Cutting an 11-site piece of the triangular lattice into fragments: lower bounds in the Hubbard model

The sites, with one orbital each, lie on a triangular grid:

 1   2   3   4   5
   6   7       8
     9  10
  11

The 16 nearest-neighbour bonds are 1–2–3–4–5, 6–7, 9–10, 1–6, 2–6, 2–7, 3–7, 4–8, 5–8, 6–9, 7–9, 7–10 and 9–11. The Hamiltonian is H = −t Σ hᵢⱼ + U Σ nᵢ↑nᵢ↓, where hᵢⱼ = Σσ (c†ᵢσ cⱼσ + h.c.) hops along a bond. Here t = 1 and U = 4, so energies are in units of t.

We bound E₀, the lowest energy of this finite lattice model with 11 electrons, using interacting pieces of at most six sites.

Bounds are rounded outwards (lower ones down, upper ones up, after a tiny safety margin that can shift even round values), unless marked “about”. Gaps and percentages come from the printed numbers.

From above, the best determinant found gives −5.699 and a Lanczos vector of spin 1/2 over 213,444 determinants gives E₀ ≤ −7.036, with a hopping energy of −12.1. For a lower bound, put xᵢ = nᵢ − 1 and qᵢ = xᵢ²/2. Since Σxᵢ = 0, the on-site terms equal 4Σqᵢ, and any multiple μΣxᵢ can be subtracted. If H is cut into pieces, E₀ is at least the sum of their lowest eigenvalues, each taken over all electron numbers N and spins S (Anderson's bound).

Start with the bonds. Each term is shared equally among those of the 16 pieces that contain it. Here μ = 0. Like pieces share a row.

piece | how many | N, S | energy ≥
−h₁₂ + 2q₁ + q₂ | 3 | 2, 0 | −1.38601
−h₂₃ + q₂ + (4/3)q₃ | 1 | 2, 0 | −1.50001
−h₂₆ + q₂ + q₆ | 2 | 2, 0 | −1.56156
−h₂₇ + q₂ + 0.8q₇ | 3 | 2, 0 | −1.60001
−h₃₄ + (4/3)(q₃ + q₄) | 1 | 2, 0 | −1.44152
−h₃₇ + (4/3)q₃ + 0.8q₇ | 1 | 2, 0 | −1.53656
−h₄₅ + (4/3)q₄ + 2q₅ | 2 | 2, 0 | −1.33334
−h₅₈ + 2(q₅ + q₈) | 1 | 2, 0 | −1.23607
−h₇,₁₀ + 0.8q₇ + 2q₁₀ | 1 | 2, 0 | −1.41897
−h₉,₁₁ + q₉ + 4q₁₁ | 1 | 2, 0 | −1.10850

So E₀ ≥ −3×1.38601 − 1.50001 − 2×1.56156 − 3×1.60001 − 1.44152 − 1.53656 − 2×1.33334 − 1.23607 − 1.41897 − 1.10850 = −22.98949. The pieces' ground states disagree: ⟨q₉⟩ is 0.117 in {9, 11} but 0.195 in {7, 9} (the symmetry-averaged trial state has 0.135). Moving a little of a term to the piece where it contributes the higher energy raises the sum.

The next table tunes the shares, then adds a free-electron piece that spans the whole graph (its minimum is −Σ|one-electron levels|), and then lets overlapping pieces trade terms Sᵢ·Sⱼ, xᵢxⱼ and longer hops that cancel in the sum. Each entry has its own tuned μ. A piece that lies inside a larger one is dropped.

pieces | how many | sites in each | equal | tuned | free piece | trades | gap/hopping energy | seconds
bonds | 16 | 2 | −22.99 | −22.84 | −13.05 | −13.05 | 50% | 1.6
stars (a site and its neighbours) | 6 | 4–6 | −9.20 | −8.05 | −8.05 | −7.92 | 7.3% | 7.7
connected triples | 26 | 3 | −13.92 | −10.26 | −9.85 | −9.74 | 22% | 5.8
connected sets of four | 40 | 4 | −13.66 | −8.56 | −8.56 | −8.39 | 11% | 43

For the stars, the three steps remove 53%, 0% and 6% of the equal shares' gap. Without the free piece, the tuned bonds do worse than simply dropping U, which gives about −15.37.

Here is a whole certificate on the stars, with the shares from the column “tuned” rounded. Here μ = 0.47. A piece's slack is its mean in the trial state less its bound.

piece | copies | N, S | energy ≥ | slack
−0.57h₁₂ − 0.46(h₁₆ + h₂₆) − 0.16h₂₃ − 0.23h₂₇ − 0.03h₃₇ − 0.2h₆₇ + 2.08q₁ + 1.89q₂ + 0.16q₃ + 1.21q₆ + 0.26q₇ − 0.22x₁ − 0.11x₂ + 0.04x₃ − 0.19x₆ + 0.03x₇ | 1 | 5, 1/2 | −0.949 | 0.155
−0.43h₁₂ − 0.54h₁₆ − 0.44h₂₆ − 0.16(h₂₇ + h₆₉) − 0.17h₆₇ − 0.02h₇₉ + 1.92q₁ + 1.03q₂ + 1.85q₆ + 0.15q₇ + 0.12q₉ − 0.25x₁ − 0.16x₂ − 0.13x₆ + 0.03x₇ + 0.04x₉ | 1 | 5, 1/2 | −0.889 | 0.134
−0.61h₂₃ − 0.13h₂₇ − 0.78h₃₄ − 0.55h₃₇ + 0.28q₂ + 3.45q₃ + 1.39q₄ − 0.01q₇ − 0.09(x₂ + x₇) − 0.28x₃ + 0.04x₄ | 1 | 4, 0 | −1.372 | 0.228
−0.23h₂₃ − 0.1h₂₆ − 0.48h₂₇ − 0.42h₃₇ − 0.45h₆₇ − 0.2h₆₉ − 0.35h₇₉ − 0.81h₇,₁₀ − 0.36h₉,₁₀ + 0.8q₂ + 0.53q₃ + 0.5q₆ + 3.13q₇ + 0.6q₉ + 2.95q₁₀ − 0.11x₂ − 0.25(x₃ + x₁₀) − 0.07x₆ − 0.34x₇ − 0.28x₉ | 1 | 6, 0 | −1.551 | 0.230
−0.22h₃₄ − (h₄₅ + h₄₈ + h₅₈) − 0.14q₃ + 2.61q₄ + 4(q₅ + q₈) + 0.02x₃ − 0.51x₄ − 0.47(x₅ + x₈) | 1 | 5, 1/2 | −1.548 | 0.091
−0.18h₆₇ − 0.64(h₆₉ + h₉,₁₀) − 0.63h₇₉ − 0.19h₇,₁₀ − h₉,₁₁ + 0.44q₆ + 0.47q₇ + 3.28q₉ + 1.05q₁₀ + 4q₁₁ − 0.08x₆ − 0.1x₇ − 0.23x₉ − 0.22x₁₀ − 0.47x₁₁ | 1 | 5, 1/2 | −1.744 | 0.177

So E₀ ≥ −0.949 − 0.889 − 1.372 − 1.551 − 1.548 − 1.744 = −8.053. The slacks add up to 1.015, which is this certificate's gap up to rounding, and 23% of that lies in the piece on {2, 3, 6, 7, 9, 10}. The best entry in the table of all the cuts gives −7.92 ≤ E₀ ≤ −7.036.